Raising a lower bound a few operators at a time: 7 electrons in 6 orbitals of NC···H···OCH₃ with H1 1.07 Å from C2 and 2.25 Å from O

The reacting complex NC···H···OCH₃, with H1 1.07 Å from C2 and 2.25 Å from O, in a straight line. Bond lengths in Å: C2–N 1.14. We keep 7 electrons in 6 localized ROHF/6-31G orbitals of the doublet, and freeze the other 24. Filled in the mean field: 1 = s(O), 2 = σ(H1–C2), 3 = π(C2–N). Half filled: 4 = p(O). Empty: 5 = π*(C2–N), 6 = σ*(H1–C2).

Let a_p and b_p remove an up and a down electron from orbital p, and E_pq = a_p†a_q + b_p†b_q. Then H = Σ h_pq E_pq + ½ Σ (pq|rs) (E_pq E_rs − δ_qr E_ps) is defined by these rounded integrals, with h_pq = h_qp and (pq|rs) = (qp|rs) = (rs|pq). Any others are set to zero. That can drop small repulsion integrals, apart from their mean field, which we add to h. With that and the rounding, this H is only a model of the active space. Energies are in millihartree.
h11 = −3228, h22 = −2854, h33 = −2171, h44 = −2649, h55 = −1857, h66 = −1932, h12 = −10, h13 = −1, h14 = 66, h15 = 2, h16 = 36, h24 = −1, h26 = 67, h35 = −243, h46 = −11, h56 = −1
(11|11) = 866, (11|22) = 208, (11|33) = 139, (11|44) = 736, (11|55) = 145, (11|66) = 240, (22|22) = 698, (22|33) = 383, (22|44) = 204, (22|55) = 426, (22|66) = 663, (33|33) = 521, (33|44) = 136, (33|55) = 528, (33|66) = 361, (44|44) = 771, (44|55) = 142, (44|66) = 235, (55|55) = 558, (55|66) = 401, (66|66) = 694
(14|14) = 127, (16|16) = 4, (23|23) = 22, (24|24) = 2, (25|25) = 39, (26|26) = 159, (35|35) = 160, (36|36) = 12, (46|46) = 6, (56|56) = 22
(11|12) = 6, (11|15) = −2, (11|16) = −37, (11|24) = −14, (11|26) = 35, (11|35) = 22, (11|46) = 40, (22|12) = −8, (22|14) = −25, (22|16) = 10, (22|24) = 17, (22|26) = −23, (22|35) = 122, (22|46) = −22, (33|12) = −5, (33|14) = −11, (33|16) = 6, (33|24) = 11, (33|26) = −81, (33|35) = −37, (33|46) = −13, (44|12) = 5, (44|14) = 6, (44|16) = −26, (44|24) = −14, (44|26) = 34, (44|35) = 21, (44|46) = 44, (55|12) = −6, (55|14) = −12, (55|16) = 7, (55|24) = 13, (55|26) = −94, (55|35) = −27, (55|46) = −15, (66|12) = −5, (66|14) = −31, (66|16) = 10, (66|24) = 12, (66|26) = 31, (66|35) = 112, (66|46) = −21
(12|14) = −3, (12|26) = 5, (12|35) = −2, (14|16) = 8, (14|24) = 2, (14|26) = −8, (14|35) = −3, (16|26) = −2, (16|35) = 2, (16|46) = −3, (23|25) = 28, (23|36) = −15, (23|45) = 2, (23|56) = −20, (24|26) = −8, (24|35) = 4, (25|34) = 2, (25|36) = −19, (25|45) = 2, (25|56) = −26, (26|35) = −35, (26|46) = 3, (35|46) = −5, (36|56) = 16, (45|56) = −2

E₀ is the lowest energy of this finite-basis H for 7 electrons with total spin 1/2. ⟨H⟩ is linear in the moments γ_pq = ⟨E_pq⟩ and Γ(pq|rs) = ⟨E_pq E_rs⟩ − δ_qr γ_ps, the spin-free one- and two-electron reduced density matrices (RDMs). As H is real, we can take the state to be real, with γ_pq = γ_qp and Γ(pq|rs) = Γ(rs|pq) = Γ(qp|sr). Minimizing ⟨H⟩ over all values of the moments that meet a chosen set of necessary conditions is a semidefinite program, and gives a lower bound (the variational 2-RDM method, or bootstrap).

Our operators are the excitations E_pq, the triplet excitations M_pq = √6 b_p†a_q, the singlet pairs S_pq = b_q a_p + b_p a_q, the triplet pairs T_pq = √6 a_q a_p, the hole pairs S† and T†, and c_p = √2 a_p and c†. The square roots only clear fractions. Averaging a state over all directions of its spin leaves γ and Γ unchanged, so we always do so, for trial states too. Then γ and Γ determine the averages of our operators' products. Normal ordering gives
⟨E_pq†E_rs⟩ = δ_pr γ_qs + Γ(qp|rs)
⟨M_pq†M_rs⟩ = 3δ_pr γ_qs − Γ(qp|rs) − 2Γ(qs|rp)
⟨S_pq†S_rs⟩ = Γ(pr|qs) + Γ(ps|qr)
⟨T_pq†T_rs⟩ = Γ(pr|qs) − Γ(ps|qr)
For holes, add 2δ_pq w_rs + 2δ_rs w_pq − δ_ps w_rq − δ_rq w_ps to each Γ(pq|rs), where w = δ − γ.

The N-representability conditions that we impose are:
- Sum rules, two for the number of electrons and one for the total spin: Σ γ_pp = 7, Σ_r Γ(pq|rr) = 6γ_pq and Σ Γ(pq|qp) = −12.
- Box bounds: 0 ≤ γ_pp ≤ 2, 0 ≤ Γ(pp|qq) ≤ 4, and any other γ is within ±1 and Γ within ±2.
- ⟨A†A⟩ ≥ 0 for each single operator A above.
- The square O†O has ⟨O†O⟩ ≥ 0 for every real combination O of the operators in a chosen basis, so that their moment matrix ⟨A†B⟩ is positive semidefinite. It has a block for each type of operator, and the constant 1 counts as type E. Complete blocks give the P (S, T), Q (S†, T†) and G (E, M) conditions.

This H is small enough to diagonalize, so we do that first. To make a trial state, we take the main kets of the exact lowest state, and optimize and round their amplitudes. This trial state, which we don't normalize, gives an upper bound. In its kets, pq creates the singlet pair a_p†b_q† + a_q†b_p†, pp creates a_p†b_p†, and a lone p creates a_p†.
ψ = 100|11 22 33 4⟩ − 18|11 22 55 4⟩ − 8|11 33 66 4⟩ − 2|11 23 56 4⟩ − 2|11 33 55 4⟩ + 2|11 55 66 4⟩ − |11 33 44 6⟩
Its energy is U ≈ −12216.284, and its correlation energy, counted from its first ket, is 45. The orbitals hold 2.00, 1.98, 1.94, 1.00, 0.07 and 0.01 electrons. By the gap we mean U minus the lower bound, and by a gain or loss a rise or fall of the lower bound. We also solve with complete blocks beforehand, and use that bound and E₀ to judge our progress and decide when to stop.

We start with these operators in the basis:
Complete blocks: S, T
The bound is then −13036.

At each step we look for single operators or small groups that would rule out the current minimizer, and shortlist them, mainly by cheap estimates that use ψ. We try each candidate by solving again, and keep the one that raises the bound most per operator. Those that we show or work through are picked afterwards: the winner, and a sample that favours large gains and violations. Choices are made before rounding, and ties or very near ties are broken arbitrarily. Gains, losses and computed bounds follow from the rounded gaps, so a very small gain or loss shows as zero. Moments, matrix entries, weights and other diagnostics are each rounded from unrounded values, so they can disagree in the last digits, or show as zero when small. Numbers are computed in floating point unless they are called proved. Proved bounds are rounded outwards, and the windows between them come from the printed numbers, as do percentages. By the minimizer we mean the optimal moments, taken near their analytic centre if they aren't unique.

The dual solution is a certificate: it writes ⟨H⟩ as the bound plus nonnegative terms, such as weighted squares. A term's slack is its value in ψ, so the slacks add up to the gap and show where the bound, or ψ, falls short. In a tight certificate, an operator's square can therefore have a large weight only if the operator nearly annihilates ψ. A certificate's split into squares isn't unique, so squares that we quote in different places can come from different splits. If a square averages to −v at the minimizer, forcing it up to zero should raise the bound by about kv²/2, where k is its stiffness. A new operator often gains more than that, since it allows other squares too. One extra solve gives the stiffness of every square: 1/k = gᵀ(∇²Φ)⁻¹g, where g is the gradient of that average with respect to the independent moments, and Φ = −μ Σ log det is the interior-point solver's barrier, summed over the blocks and scalar inequalities, at the central path's point with μ = gap/200.

Step 1. The gap is 820. We try 12 candidates, and show 8.
Terms with most slack, taking at most one from each block: the square of T36 + 0.97 T25 + 0.93 T23 + 0.33 T56 + … with weight 30 has 162; the square of S25 + 0.81 S23 − 0.76 S36 − 0.44 S56 + … with weight 67 has 86; 40(2 − Γ(11|24)) has 79.
The off-diagonal moments that lower the minimizer's energy most, relative to ψ, are Γ(22|35) = −1.56 (0.00 in ψ; coefficient 244 in ⟨H⟩, counting every term with this moment), Γ(26|33) = 1.32 (0.00 in ψ; coefficient −162 in ⟨H⟩), Γ(11|26) = −1.28 (0.00 in ψ; coefficient 70 in ⟨H⟩) and Γ(11|46) = −0.90 (0.00 in ψ; coefficient 80 in ⟨H⟩).
add | lowest eigenvector of the enlarged matrix | eigenvalue −v | eigenvector's square in ψ | k | kv²/2 | gain
M12, M14 | 0.7 M12 + 0.7 M14 | −3.3 | 0 | 22 | 120 | 47
M12, M21, M32 | 0.6 M12 − 0.6 M21 + 0.5 M32 | −7.1 | 0.07 | 1.3 | 33 | 9
M13, M21, M31 | 0.6 M13 + 0.6 M31 − 0.5 M21 | −6.9 | 0.08 | 1.5 | 36 | 6
M23, M25 | 0.7 M25 − 0.7 M23 | −2.5 | 0.02 | 37 | 116 | 101
S12†, S14† | 0.7 S12† − 0.7 S14† | −1.3 | 0 | 140 | 118 | 21
S23†, S25† | 0.7 S23† + 0.7 S25† | −0.73 | 0.008 | 410 | 109 | 48
T12†, T14† | 0.7 T12† − 0.7 T14† | −3.0 | 0 | 31 | 140 | 58
T23†, T25† | 0.7 T23† + 0.7 T25† | −2.1 | 0.02 | 69 | 152 | 87
We keep M23 and M25. Since M23 puts an electron into the nearly full σ(H1–C2), it nearly annihilates ψ, and its square averages to only 0.040 there. The new certificate has M23 in the square of M25 − 0.75 M23, with weight 44, and its cross terms with M23 supply 131 of the coefficient 244 of Γ(22|35) in ⟨H⟩.

Step 2. The gap is 719. We try 30 candidates, and show 7.
Slack in each block or other part of the certificate, leaving out any that rounds to zero: box bounds 110, single operators 9, M 1, S 326, T 273.
The minimizer has Γ(13|32) = −1.87 (0.00 in ψ; coefficient 0 in ⟨H⟩) and Γ(12|33) = 1.32 (0.00 in ψ; coefficient −10 in ⟨H⟩). For A = T23†, B = T13† and C = T36†,
⟨A†A⟩ = 6 − 3γ22 − 3γ33 + Γ(22|33) − Γ(23|32) = 0.39
⟨A†B⟩ = −3γ12 + Γ(12|33) − Γ(13|32) = 3.69, ⟨B†B⟩ = 6 − 3γ11 − 3γ33 + Γ(11|33) − Γ(13|31) = 0.15
⟨A†C⟩ = 3γ26 + Γ(23|36) − Γ(26|33) = −2.52, ⟨B†C⟩ = 3γ16 + Γ(13|36) − Γ(16|33) = −0.13, ⟨C†C⟩ = 6 − 3γ33 − 3γ66 + Γ(33|66) − Γ(36|63) = 0.58
So O = A − 0.9B + 0.5C has ⟨O†O⟩ = −8.4, against 0.05 in ψ.
Adding T13†, T23† and T36† would give the enlarged matrix the lowest eigenvalue −4.1, whose eigenvector's square has stiffness 10, which suggests a gain of 84. They gain 110.
Other candidates:
add | eigenvector | −v | in ψ | k | kv²/2 | gain
M12, M32 | 0.6 M32 − 0.6 M23 + 0.6 M12 − 0.09 M25 | −7.1 | 0.09 | 1.6 | 40 | 13
M22 | 0.7 M23 + 0.6 M22 − 0.2 M25 | −0.87 | 0.024 | 2.3 | 1 | 0
M31 | 0.7 M31 − 0.7 M23 − 0.06 M25 | −2.4 | 0.12 | 2.3 | 7 | 3
M32 | 0.7 M32 − 0.7 M23 − 0.03 M25 | −3.8 | 0.14 | 2.4 | 17 | 11
M61 | 0.7 M23 − 0.6 M25 + 0.4 M61 | −0.74 | 0.81 | 7.5 | 2 | 1
S12†, S14† | 0.7 S14† − 0.7 S12† | −1.2 | 0 | 120 | 86 | 26
We keep T13†, T23† and T36†.

Step 3. The gap is 609. We try 30 candidates, and show 8.
Terms with most slack: the square of S66 + 0.75 S22 − 0.72 S26 + 0.71 S55 + … with weight 32 has 82; 38(2 − Γ(11|24)) has 75; the square of T25 + 0.56 T23 + 0.52 T56 − 0.37 T34 + … with weight 30 has 73.
Off the diagonal, the energy is lowered most by Γ(22|35) = −0.82 (0.00 in ψ; coefficient 244 in ⟨H⟩), Γ(35|66) = −0.41 (0.00 in ψ; coefficient 224 in ⟨H⟩) and Γ(11|26) = −1.28 (0.00 in ψ; coefficient 70 in ⟨H⟩).
The minimizer has Γ(13|22) = 2 (0.00 in ψ; coefficient 0 in ⟨H⟩) and Γ(23|23) = −1.31 (0.01 in ψ; coefficient 22 in ⟨H⟩). For A = M12, B = M23 and C = M32,
⟨A†A⟩ = 3γ22 − 2Γ(11|22) − Γ(12|21) = 0
⟨A†B⟩ = −3Γ(12|32) = 3.04, ⟨B†B⟩ = 3γ33 − 2Γ(22|33) − Γ(23|32) = 0.64
⟨A†C⟩ = −Γ(12|23) − 2Γ(13|22) = −3.52, ⟨B†C⟩ = −3Γ(23|23) = 3.92, ⟨C†C⟩ = 3γ22 − 2Γ(22|33) − Γ(23|32) = 0.79
So O = A − B + C has ⟨O†O⟩ = −20, against 0.3 in ψ.
Adding M12 and M32 would give eigenvalue −6.6 and stiffness 1.5, so we expect 33. They gain 7, and separately they gain 1 and 6.
Other candidates:
add | eigenvector | −v | in ψ | k | kv²/2 | gain
E11, E24, E33 | 0.7 E24 + 0.5 E33 − 0.5 E11 | −2.7 | 0.04 | 27 | 98 | 53
M13 | 0.8 M13 − 0.5 M23 − 0.4 M25 | −2.0 | 0.01 | 3.1 | 6 | 1
M32 | 0.7 M23 − 0.7 M32 | −3.2 | 0.13 | 2.4 | 12 | 6
M63 | 0.8 M23 − 0.6 M25 + 0.2 M63 | −0.17 | 0.30 | 120 | 2 | 4
S12†, S14† | 0.7 S14† − 0.7 S12† | −1.3 | 0 | 100 | 85 | 22
T16† | 0.8 T16† + 0.6 T36† + 0.1 T23† + 0.05 T13† | −2.1 | 0.08 | 8.5 | 19 | 1
T34† | 0.7 T34† − 0.6 T23† − 0.3 T36† + 0.03 T13† | −2.5 | 0.07 | 20 | 63 | 43
We keep T34†, which puts a triplet pair into π(C2–N) and p(O). The new certificate has T34† in the square of T36† + 0.8 T23† − 0.68 T34† − 0.11 T13†, with weight 13, and its cross terms with T34† supply 14 of the coefficient 22 of Γ(24|33) in ⟨H⟩.

Step 4. The gap is 566. We try 31 candidates, and show 4.
Gains from some candidates: E11, E22 and E24 → 57; M42 → 0; T12† → 1; T25† → 18.
A larger group can help where its members can't. So when progress is slow, we may also add many of a block's operators at once, and repeatedly drop those that the certificate needs least. Of the groups along the way that are small enough for one step (never over 14) and keep over 15% of the gain that the pruning starts with, we take the one that gains most per operator. Blocks that are hardly violated or lack fewer than four operators are left out. A dash means that the operators added gain too little to be worth pruning, or that pruning left no such group.
block | lowest eigenvalue if complete | missing operators | gain from all | group left by pruning | its gain | per operator
E | −7.1 | 37 | 544 | 1, E14, E21, E22, E26, E33, E35, E41, E46, E53, E55, E66 | 354 | 30
M | −11 | 34 | 375 | M12, M14, M16, M32, M36 | 101 | 20
S† | −3.9 | 21 | 349 | S12†, S16†, S22†, S24†, S26†, S33†, S55†, S66† | 138 | 17
T† | −3.9 | 11 | 183 | T12†, T14†, T16†, T24†, T25† | 138 | 28
c† | −0.64 | 6 | 10 | – | – | –
We keep the constant, E14, E21, E22, E26, E33, E35, E41, E46, E53, E55 and E66.

Step 5. The gap is 211.8. We try 30 candidates, and show 7.
Slack by part: single operators 4, E 25, M 1, S 165, T 14, T† 3.
Off the diagonal, the energy is lowered most by γ35 = 0.10 (0.00 in ψ; coefficient −486 in ⟨H⟩), Γ(11|24) = 1.49 (0.00 in ψ; coefficient −28 in ⟨H⟩), Γ(23|23) = −1.72 (0.01 in ψ; coefficient 22 in ⟨H⟩) and Γ(22|24) = −0.96 (0.00 in ψ; coefficient 34 in ⟨H⟩).
The minimizer has Γ(12|13) = −1.14 (0.00 in ψ; coefficient 0 in ⟨H⟩), γ11 = 1.97, γ33 = 1.89, Γ(12|21) = −1.88 and Γ(13|31) = −1.89. For O = E13 + E21,
⟨O†O⟩ = [γ33 + Γ(13|31)] + [γ11 + Γ(12|21)] + 2Γ(12|13) = 0.00 + 0.09 − 2.28 = −2.19, against 0.02 in ψ.
Adding E13 would give eigenvalue −1.9 and stiffness 1.8, so we expect 3.2. It gains 1.6. The new minimizer satisfies this square mainly by moving Γ(12|13) from −1.14 to 0.00.
Other candidates:
add | eigenvector | −v | in ψ | k | kv²/2 | gain
E24 | 0.7 E24 + 0.6 E14 + 0.2 E35 + 0.2 E21 + … | −1.6 | 0.07 | 16 | 20 | 100.9
M12 | 0.7 M12 − 0.7 M23 + 0.09 M25 | −3.4 | 0.02 | 0.29 | 1.7 | 0.2
M32 | 0.7 M23 − 0.7 M32 + 0.06 M25 | −5.0 | 0.13 | 1.1 | 14 | 17.2
M43 | 0.9 M23 − 0.5 M43 + 0.2 M25 | −1.0 | 0.72 | 39 | 20 | 12.2
S12†, S14† | 0.7 S14† − 0.7 S12† | −1.4 | 0 | 290 | 284 | 33.9
T16† | 0.7 T16† + 0.7 T36† − 0.1 T23† − 0.09 T34† + … | −2.5 | 0.09 | 2.3 | 7.2 | 1.1
We keep E24, which moves an electron from p(O) to σ(H1–C2). Since E24 puts an electron into the nearly full σ(H1–C2), it nearly annihilates ψ, and its square averages to only 0.0079 there. The new certificate has E24 in the square of E24 + 0.76 E66 + 0.74 E22 − 2.82 + …, with weight 40.

Step 6. The gap is 110.9. We try 31 candidates, and show 12.
Slack by part: single operators 4, E 21, M 1, S 77, T 6, T† 2.
(a) The minimizer has Γ(23|23) = −1.76 (0.01 in ψ; coefficient 22 in ⟨H⟩), γ22 = 1.94, γ33 = 1.92, Γ(22|33) = 3.78 and Γ(23|32) = −1.92. For O = M23 − M32,
⟨O†O⟩ = [3γ33 − 2Γ(22|33) − Γ(23|32)] + [3γ22 − 2Γ(22|33) − Γ(23|32)] + 6Γ(23|23) = 0.12 + 0.18 − 10.56 = −10.26, against 0.3 in ψ.
Adding M32 would give eigenvalue −5.1 and stiffness 1.2, so we expect 16. It gains 18.2.
(b) The minimizer has Γ(23|33) = 0.55 (0.00 in ψ; coefficient 0 in ⟨H⟩) and Γ(33|33) = 1.88. For O = M23 + M33,
⟨O†O⟩ = [3γ33 − 2Γ(22|33) − Γ(23|32)] + [3γ33 − 3Γ(33|33)] − 6Γ(23|33) = 0.12 + 0.12 − 3.30 = −3.06, against 0.04 in ψ.
Adding M33 would give eigenvalue −1.5 and stiffness 0.16, so we expect 0.2. It gains 0.1. The new minimizer satisfies this square mainly by moving Γ(23|33) from 0.55 to 0.01.
(c) The minimizer has Γ(16|22) = −0.33 (0.00 in ψ; coefficient 20 in ⟨H⟩), γ16 = 0.00, γ66 = 0.06, Γ(16|61) = −0.01 and Γ(22|22) = 1.91. For O = E16 + 0.5 E22 − 0.9,
⟨O†O⟩ = [γ66 + Γ(16|61)] + 0.25[γ22 + Γ(22|22)] + 0.81 + Γ(16|22) − 1.8γ16 − 0.9γ22 = 0.05 + 0.96 + 0.81 − 0.33 + 0.00 − 1.75 = −0.26, against 0.016 in ψ.
Adding E16 would give eigenvalue −0.19 and stiffness 230, so we expect 4.2. It gains 26.4.
Gains from other candidates: E11 → 3.5; E12, E23 and E32 → 20.7; E23 → 0.2; E34 → 0.3; E62 → 8.2; M13 → 1.4; S11† and S44† → 10.7; S22† and S33† → 13.4; T16† → 1.1.
We keep E16, which moves an electron from σ*(H1–C2) to s(O). The new certificate has E16 in the square of E22 + 0.89 E33 + 0.37 E16 − 3.74 + …, with weight 115.

Step 7. The gap is 84.5. We try 30 candidates, and show 11.
Terms with most slack: the square of S66 + 0.87 S35 + 0.58 S55 + 0.48 S22 + … with weight 40 has 33; the square of E14 + 0.28 E33 + 0.26 E55 − 1.03 + … with weight 305 has 11.
(a) The minimizer has Γ(23|23) = −1.86 (0.01 in ψ; coefficient 22 in ⟨H⟩), γ22 = 1.96, γ33 = 1.94, Γ(22|22) = 1.96 and Γ(33|33) = 1.91. For O = S22† + S33†,
⟨O†O⟩ = [4 − 4γ22 + 2Γ(22|22)] + [4 − 4γ33 + 2Γ(33|33)] + 4Γ(23|23) = 0.08 + 0.06 − 7.44 = −7.30, against 0.18 in ψ.
Adding S22† and S33† would give eigenvalue −3.7 and stiffness 4.0, so we expect 27. They gain 17.7.
(b) The minimizer has Γ(12|33) = 0.46 (0.00 in ψ; coefficient −10 in ⟨H⟩), Γ(11|33) = 3.86, Γ(13|31) = −1.94, Γ(13|32) = −0.26, Γ(22|33) = 3.84 and Γ(23|32) = −1.94. For O = M13 + M23,
⟨O†O⟩ = [3γ33 − 2Γ(11|33) − Γ(13|31)] + [3γ33 − 2Γ(22|33) − Γ(23|32)] − 2[2Γ(12|33) + Γ(13|32)] = 0.04 + 0.08 − 1.32 = −1.20, against 0.04 in ψ.
Adding M13 would give eigenvalue −0.61 and stiffness 15, so we expect 2.8. It gains 2.1.
(c) For O = M23 − M32,
⟨O†O⟩ = [3γ33 − 2Γ(22|33) − Γ(23|32)] + [3γ22 − 2Γ(22|33) − Γ(23|32)] + 6Γ(23|23) = 0.08 + 0.14 − 11.16 = −10.94, against 0.3 in ψ.
Adding M32 would give eigenvalue −5.5 and stiffness 1.7, so we expect 26. It gains 23.8.
Gains from other candidates: E11 → 6.1; M12 and M32 → 24.2; M22 → 0.0; M52 → 5.5; S16† and S26† → 3.3; T15† → 0.3; T16† → 1.4; c1† and c2† → 2.8.
We keep M32, which moves an electron from σ(H1–C2) to π(C2–N) and flips its spin. The new certificate has M32 in the square of M25 − 0.83 M32 + 0.26 M23, with weight 10, and its cross terms with M32 supply 13 of the coefficient 22 of Γ(23|23) in ⟨H⟩.

Step 8. The gap is 60.7. We try 31 candidates, and show 9.
Off the diagonal, the energy is lowered most by Γ(26|26) = −0.30 (−0.16 in ψ; coefficient 159 in ⟨H⟩), Γ(14|14) = −0.18 (0.00 in ψ; coefficient 127 in ⟨H⟩) and Γ(11|24) = 0.61 (0.00 in ψ; coefficient −28 in ⟨H⟩).
The minimizer has Γ(12|44) = 0.68 (0.00 in ψ; coefficient 10 in ⟨H⟩), γ11 = 1.98, γ44 = 1.01, Γ(12|21) = −1.91 and Γ(44|44) = 0.03. For O = E21 − 0.5 E44,
⟨O†O⟩ = [γ11 + Γ(12|21)] + 0.25[γ44 + Γ(44|44)] − Γ(12|44) = 0.07 + 0.26 − 0.68 = −0.35, against 0.27 in ψ.
Adding E44 would give eigenvalue −0.61 and stiffness 13, so we expect 2.4. It gains 6.4.
Other candidates:
add | eigenvector | −v | in ψ | k | kv²/2 | gain
E12 | 0.7 E12 + 0.6 E21 + 0.2 E24 − 0.2 E14 + … | −1.0 | 0.10 | 1.5 | 0.8 | 6.5
E13 | 0.8 E13 + 0.4 E21 − 0.3 E22 − 0.3 E24 + … | −1.6 | 0.32 | 0.60 | 0.8 | 1.4
E62 | 0.6 E26 − 0.5 E24 − 0.5 E35 + 0.2 E62 + … | −0.11 | 0.081 | 670 | 4.1 | 7.9
M34 | 0.7 M23 + 0.7 M34 − 0.03 M32 + … | −2.1 | 0.07 | 0.56 | 1.2 | 0.7
S11†, S44† | 0.7 S11† + 0.7 S44† | −0.35 | 0 | 290 | 18 | 12.7
T16† | 0.7 T16† + 0.7 T36† − 0.1 T23† + 0.03 T13† | −2.7 | 0.09 | 0.73 | 2.7 | 1.3
T24† | 0.7 T24† − 0.6 T13† − 0.2 T23† − 0.2 T34† + … | −2.3 | 0.02 | 0.12 | 0.3 | 0.0
c1†, c2† | 0.7 c1† + 0.7 c2† | −0.22 | 0.007 | 310 | 7.5 | 3.2
We keep E62, which moves an electron from σ(H1–C2) to σ*(H1–C2). To see why E26 and E62 go together, note that E26|11 33 66 4⟩ = E62|11 22 33 4⟩. These kets have amplitudes −8 and 100 in ψ, so they cancel in E26 + 0.08 E62. Its square averages to 0.00093 in ψ, against 0.014 for E26 alone.

Step 9. The gap is 52.8. We try 31 candidates, and show 7.
Slack by part: single operators 3, E 18, M 3, S 24, T 5.
Terms with most slack: the square of E14 + 0.2 E33 + 0.19 E55 − 0.78 + … with weight 306 has 11; the square of S66 + 0.58 S55 + 0.21 S22 + 0.14 S33 + … with weight 112 has 7.
The minimizer has Γ(13|22) = 2 (0.00 in ψ; coefficient 0 in ⟨H⟩), γ22 = 1.96, Γ(11|22) = 3.90, Γ(12|21) = −1.92, Γ(12|23) = −1.20, Γ(22|33) = 3.79 and Γ(23|32) = −1.91. For O = M12 + M32,
⟨O†O⟩ = [3γ22 − 2Γ(11|22) − Γ(12|21)] + [3γ22 − 2Γ(22|33) − Γ(23|32)] − 2[Γ(12|23) + 2Γ(13|22)] = 0.00 + 0.21 − 5.60 = −5.39, against 0.19 in ψ.
Adding M12 would give eigenvalue −2.8 and stiffness 0.13, so we expect 0.5. It gains 0.3. The new minimizer satisfies this square mainly by moving Γ(13|22) from 2 to 1.00.
Other candidates:
add | eigenvector | −v | in ψ | k | kv²/2 | gain
E11 | 0.6 E11 + 0.5 E21 + 0.3 E35 − 0.3 E22 + … | −0.57 | 0.020 | 16 | 2.6 | 6.3
E44 | 0.7 E44 − 0.5 E21 − 0.3 E35 + 0.2 E16 + … | −0.68 | 0.037 | 11 | 2.5 | 6.3
S11†, S44† | 0.7 S11† + 0.7 S44† | −0.34 | 0 | 300 | 17 | 12.3
T15† | 0.7 T15† + 0.6 T13† − 0.3 T23† + 0.07 T36† + … | −0.78 | 0.001 | 2.2 | 0.7 | 0.5
T24† | 0.7 T24† − 0.6 T13† − 0.3 T23† − 0.07 T34† + … | −3.2 | 0.01 | 0.11 | 0.6 | 0.0
c1†, c2† | 0.7 c1† + 0.7 c2† | −0.20 | 0.008 | 320 | 6.4 | 3.0
We keep E11, which counts the electrons in s(O).

In tables, O combines the new operators, and perhaps some already in the basis, so that its square has a negative average at the minimizer.

Steps 10 to 18, showing only what we keep:
step | gap | add | O | ⟨O†O⟩ | in ψ | gain
10 | 46.5 | S11†, S44† | S11† + S44† | −0.67 | 0 | 12.3
11 | 34.2 | E12 | E12 + E24 | −1.3 | 0.01 | 5.1
12 | 29.05 | E42 | E26 − 0.2 E42 + 0.1 E62 | −0.035 | 0.037 | 1.76
13 | 27.29 | M36 | M23 + M36 | −0.57 | 0.044 | 2.01
14 | 25.28 | E13 | E13 − 0.4 E11 | −1.1 | 0.64 | 1.67
15 | 23.61 | S15† | S11† − S15† | −1.8 | 0 | 1.72
16 | 21.89 | M52 | M25 − M36 − 0.7 M32 − 0.1 M52 | −0.093 | 0.12 | 1.13
17 | 20.76 | M43 | M32 + 0.6 M43 | −2.0 | 1.2 | 1.03
18 | 19.73 | M63 | M25 − 0.4 M32 − 0.1 M43 + 0.07 M63 | −0.018 | 0.078 | 1.02

Step 19. The gap is 18.71. We try 30 candidates, and show 5.
Slack by part: single operators 3.4, E 3.1, M 3.5, S 7.5, T 1.2.
Terms with most slack: the square of S56 + 0.58 S36 − 0.44 S25 − 0.2 S23 + … with weight 65 has 4.1; the square of M36 + 0.9 M32 − 0.78 M25 − 0.68 M23 + … with weight 8.4 has 2.0; the square of E26 − 0.65 E55 − 0.59 E33 + 2.04 + … with weight 139 has 1.5.
Off the diagonal, the energy is lowered most by Γ(26|26) = −0.24 (−0.16 in ψ; coefficient 159 in ⟨H⟩), γ35 = 0.018 (0.000 in ψ; coefficient −486 in ⟨H⟩) and Γ(25|36) = 0.25 (0.04 in ψ; coefficient −38 in ⟨H⟩).
Gains from some candidates: E34 → 0.01; M22 → 0.00; M34 → 0.19; M45 → 0.47; M56 → 0.53.
We again try pruning whole blocks.
block | lowest eigenvalue if complete | missing operators | gain from all | group left by pruning | its gain | per operator
E | −2.2 | 18 | 8.19 | E23, E25, E32, E36, E52, E63 | 5.18 | 0.86
M | −7.2 | 29 | 11.48 | M26, M53, M62 | 4.50 | 1.50
S† | −2.7 | 18 | 9.31 | S22†, S23†, S33†, S55†, S56†, S66† | 5.13 | 0.86
T† | −1.7 | 11 | 0.95 | – | – | –
c† | −0.19 | 6 | 0.10 | – | – | –
We keep M26, M53 and M62.

Step 20, showing only what we keep:
step | gap | add | O | ⟨O†O⟩ | in ψ | gain
20 | 14.21 | M33 | M33 + 0.8 M26 | −0.16 | 0.031 | 0.75

Step 21. The gap is 13.46. We try 30 candidates, and show 6.
Slack by part: single operators 2.4, E 2.4, M 4.0, S 3.4, T 1.2, T† 0.1.
Terms with most slack: the square of S56 − 0.8 S25 + 0.77 S36 − 0.13 S23 + … with weight 29 has 1.6; the square of M23 − 0.52 M32 − 0.29 M36 + 0.08 M26 + … with weight 13 has 1.5; the square of E26 − 0.59 E55 − 0.57 E33 + 1.9 + … with weight 194 has 1.1.
Off the diagonal, the energy is lowered most by Γ(26|26) = −0.22 (−0.16 in ψ; coefficient 159 in ⟨H⟩), γ35 = 0.012 (0.000 in ψ; coefficient −486 in ⟨H⟩), Γ(35|35) = −0.380 (−0.349 in ψ; coefficient 160 in ⟨H⟩) and Γ(23|52) = −0.07 (0.00 in ψ; coefficient 56 in ⟨H⟩).
Gains from some candidates: E31 → 0.18; M13, M22 and M31 → 0.58; M21 → 0.00; M45 → 0.36; S33† → 0.07; T25† → 0.43.
We again try pruning whole blocks.
block | lowest eigenvalue if complete | missing operators | gain from all | group left by pruning | its gain | per operator
E | −2.1 | 18 | 6.59 | E23, E25 | 1.44 | 0.72
M | −8.0 | 25 | 6.23 | M22, M35 | 2.17 | 1.09
S† | −3.6 | 18 | 6.86 | S22†, S33†, S55† | 2.24 | 0.75
T† | −1.7 | 11 | 0.75 | – | – | –
c† | −0.034 | 6 | 0.09 | – | – | –
We keep M22 and M35.

Steps 22 to 24, showing only what we keep:
step | gap | add | O | ⟨O†O⟩ | in ψ | gain
22 | 11.29 | M42 | M35 − 0.2 M42 − 0.2 M53 | −0.083 | 0.12 | 0.63
23 | 10.66 | M55 | M55 + 0.8 M26 − 0.1 M62 | −0.024 | 0.014 | 0.81
24 | 9.85 | M24 | M24 − 0.8 M35 | −0.63 | 0.15 | 1.19

With 42 operators added, the bound is −12224.94 and the gap is 8.66. We stop here to keep the program small.

To judge what completing one block would gain, we can add up kv²/2 over the negative eigenvectors that it would have at the last minimizer:
block | lowest eigenvalue | Σ kv²/2 | gain
E | −1.8 | 0.45 | 3.28
M | −6.2 | 0.33 | 1.43
S† | −3.6 | 0.32 | 2.84
T† | −1.7 | 0.12 | 0.26
Completing every block, which gives all of P, Q and G, would leave a gap of 2.800. Adding the T1 and T2 conditions as well, ⟨O†O + OO†⟩ ≥ 0 for every cubic O, would leave 0.438.

To see which of the first 18 choices still matter, we take each out of the final basis in turn:
operators | gain when added | loss if removed now
M23, M25 | 101 | 26.3
T13†, T23†, T36† | 110 | 0.00
T34† | 43 | 0.00
1, E14, E21, E22, E26, E33, E35, E41, E46, E53, E55, E66 | 354 | 387
E24 | 100.9 | 6.77
E16 | 26.4 | 28.3
M32 | 23.8 | 22.2
E62 | 7.9 | 4.99
E11 | 6.3 | 5.54
S11†, S44† | 12.3 | 13.93
E12 | 5.1 | 4.51
E42 | 1.76 | 0.47
M36 | 2.01 | 0.96
E13 | 1.67 | 1.89
S15† | 1.72 | 1.62
M52 | 1.13 | 1.00
M43 | 1.03 | 0.63
M63 | 1.02 | 0.60

The sum-of-squares certificate for the conditions that we chose, rounded to rational numbers and verified in exact arithmetic, proves E₀ ≥ −12224.95. These are some of its main squares:
weight | operator | slack
556 | E22 + 0.89 E66 + 0.66 E55 − 3.25 + … | 0.7
230 | E33 + 0.94 E55 − 0.45 E35 − 2.05 + … | 0.5
164 | M26 − 0.11 M22 − 0.09 M62 + 0.05 M55 + … | 0.5
91 | S55 + 0.49 S35 + 0.19 S33 + 0.1 S66 + … | 0.9
80 | E35 + 0.2 E53 − 0.16 E46 − 0.12 E66 + … | 0.2
58 | M55 + 0.65 M35 − 0.23 M22 − 0.12 M53 + … | 0.4
The sum E22 + E66 counts the electrons in σ(H1–C2) and σ*(H1–C2) together, and that number fluctuates much less than its parts: its variance is 0.0016 in ψ, against 0.029 for E22 alone.

With the trial state, we have proved −12224.95 ≤ E₀ ≤ −12216.28, a window of 8.67, or 19% of ψ's correlation energy. Our earlier diagonalization gave E₀ ≈ −12216.68, so the lower bound is off by 8.27 and the upper by 0.40.